The terms of spin 1 of f⁸ with a reversed quadrupole force: a test of Hund's first rule by pair counting

Eight electrons occupy the 14 states of one l = 3 shell, without spin–orbit coupling. They interact with the Slater–Condon parameters F₂ = −5, F₄ = 9 and F₆ = 1 (F₂ = F²/225, F₄ = F⁴/1089, F₆ = F⁶/7361.64, and F⁰ is dropped). Bound E, the lowest of the 56 terms of spin 1, and compare it with the term that Hund's rules pick.

Bounds are rounded outwards (lower ones down, upper ones up), and the certificate's collected terms down. Gaps and percentages come from the printed numbers.

H = Σ V_λ n_λ, where n_λ counts the pairs of orbital angular momentum λ, and the V_λ for λ = 0, 1, … are
¹S: 60 F₂ + 198 F₄ + 1716 F₆ = 3198
³P: 45 F₂ + 33 F₄ − 1287 F₆ = −1215
¹D: 19 F₂ − 99 F₄ + 715 F₆ = −271
³F: −10 F₂ − 33 F₄ − 286 F₆ = −533
¹G: −30 F₂ + 97 F₄ + 78 F₆ = 1101
³H: −25 F₂ − 51 F₄ − 13 F₆ = −347
¹I: 25 F₂ + 9 F₄ + F₆ = −43
Hund's term ⁷F occurs once and contains the determinant with m = 3, …, −3 up and m = 3 down. That has n₀ = 1/7, n₁ = 24/7, n₂ = 5/7, n₃ = 8, n₄ = 9/7, n₅ = 88/7 and n₆ = 13/7, so E(⁷F) = −11193. Likewise m = 3, 2, 1, 0, −1 up and m = 3, 2, 1 down is a ³O state with n₀ = 1/7, n₁ = 12/7, n₂ = 20/21, n₃ = 16/3, n₄ = 195/77, n₅ = 251/21 and n₆ ≈ 5.37, so, from the unrounded numbers, E ≤ −6317.

Minimizing ⟨H⟩ over mean n_λ ≥ 0, under conditions that every state obeys, bounds E from below. Of the 28 pairs, spin 1 makes Y = n₁ + n₃ + n₅ = S(S + 1)/2 + 3·8·6/8 = 19 triplets. So E ≥ −25524, at n₁ = 19 and n₂ = 9. The squares of the charge and spin multipoles of rank k ≤ 6 can't be negative: G_k = 8 + 2 Σ R_k n_λ ≥ 0 and G′_k = 24 + 2 (Σ_(λ odd) − 3 Σ_(λ even)) R_k n_λ ≥ 0, with the 6j symbol R_k = 7(−1)^λ{3 3 λ; 3 3 k}. The six holes form pairs too. In a channel of w = 2λ + 1 (singlet) or 3(2λ + 1) (triplet) states, reordering the operators counts h_λ = n_λ + w(1 − 2·8/14) ≥ 0 of them, so n₀ ≥ 1/7, n₁ ≥ 9/7, n₂ ≥ 5/7, n₃ ≥ 3, n₄ ≥ 9/7, n₅ ≥ 33/7 and n₆ ≥ 13/7. With v particles unpaired (the seniority), the quasi-spin Casimir gives n₀ = (8 − v)(8 − v)/28. The levels divide into 3 with v = 2, 19 with v = 4 and 34 with v = 6, so n₀ ≤ 9/7.

Each step imposes the violated condition that raises the bound most. Only the closest runners-up are named, and bounds come from the unrounded minima.
1. G₆ = 8 + (1716 n₀ − 1287 n₁ + 715 n₂ − 286 n₃ + 78 n₄ − 13 n₅ + n₆)/858 is −13 there. Imposing G₆ ≥ 0 gives E ≥ −17925, at n₁ = 55/7, n₂ = 9 and n₃ = 78/7. In its place, G₁ (which was −40) would give −18512, G′₆ (which was −27) would give −20824 and n₅ ≥ 33/7 would give −21432.
2. G₁ = 8 − (12 n₀ + 11 n₁ + 9 n₂ + 6 n₃ + 2 n₄ − 3 n₅ − 9 n₆)/6 is −31.0 there. Imposing G₁ ≥ 0 gives E ≥ −14624, at n₁ ≈ 7.66, n₂ ≈ 4.38, n₅ ≈ 11.34 and n₆ ≈ 4.62. In its place, G′₆ (which was −14) would give −14920, n₄ ≥ 9/7 would give −15603 and G₄ (which was −2.1) would give −16332.
3. Imposing n₄ ≥ 9/7 gives E ≥ −12799, at n₁ ≈ 7.40, n₂ ≈ 3.79, n₄ = 9/7, n₅ ≈ 11.60 and n₆ ≈ 3.92. In its place, G₃ (which was −8.0) would give −13960.
4. G₃ = 8 − (6 n₀ + 3 n₁ − n₂ − 3 n₃ − n₄ + 3 n₅ − n₆)/3 is −8.00 there. Imposing G₃ ≥ 0 gives E ≥ −12136, at n₁ ≈ 6.03, n₂ ≈ 2.86, n₃ = 4, n₄ = 9/7, n₅ ≈ 8.97 and n₆ ≈ 4.85. In its place, n₃ ≥ 3 would give −12302.
5. Imposing n₀ ≥ 1/7 gives E ≥ −11655, at n₀ = 1/7, n₁ ≈ 6.04, n₂ ≈ 2.60, n₃ = 25/6, n₄ = 9/7, n₅ ≈ 8.80 and n₆ ≈ 4.97.
Now all 20 hold. For a certificate, subtract the conditions with rounded multipliers, collect terms, and give all 28 pairs the lowest coefficient:
H ≥ H − 323.94 G₆ − 165.86 G₁ − 1419 h₄ − 82.929 G₃ − 3367.5 h₀ + 22.286 (Y − 19)
≥ −2699.77 − 319.81 n₀ − 319.80 n₁ − 319.81 n₂ − 319.81 n₃ − 319.81 n₄ − 319.81 n₅ − 319.82 n₆
≥ −2699.77 − 28·319.82 ≥ −11655.

The best S = 1 vector in 73 determinants, with n_λ ≈ 0.20, 4.34, 2.67, 6.10, 1.54, 8.56, 4.58, gives E ≤ −10071. Its excess of 1584 over −11655 comes from the certificate's terms (multiplier times value in the unrounded state), led by 323.94·2.10 for G₆ (43%), 1419·0.258 for h₄ (23%), 82.929·3.73 for G₃ (20%) and 3367.5·0.0587 for h₀ (12%). The linear program (2 ms) leaves a gap of 141% of 1122, that vector's distance to ⁷F. For O cubic in the fermion operators, O†O + OO† ≥ 0 has no three-body part. These T1 and T2 conditions (90 ms) raise the bound to −10811 (gap 66%).
So 382 ≤ E − E(⁷F) ≤ 1122, with the lower bound from the run with T1 and T2, whose own certificate isn't printed. The terms of spin 1 obey Hund's first rule, though the linear program alone can't show it.

Lower and upper bounds on the lowest term of each spin, measured from ⁷F:
S | how many | linear program | + T1, T2 | at most
3 | 1 | −558 | −464 | 0
2 | 16 | −506 | −57 | 982
1 | 56 | −462 | 382 | 1122
0 | 46 | −440 | 828 | 2190
⁷F is the only term with S = 3, so that row is exactly 0.
These bounds leave S = 3 or 2 open for the ground state.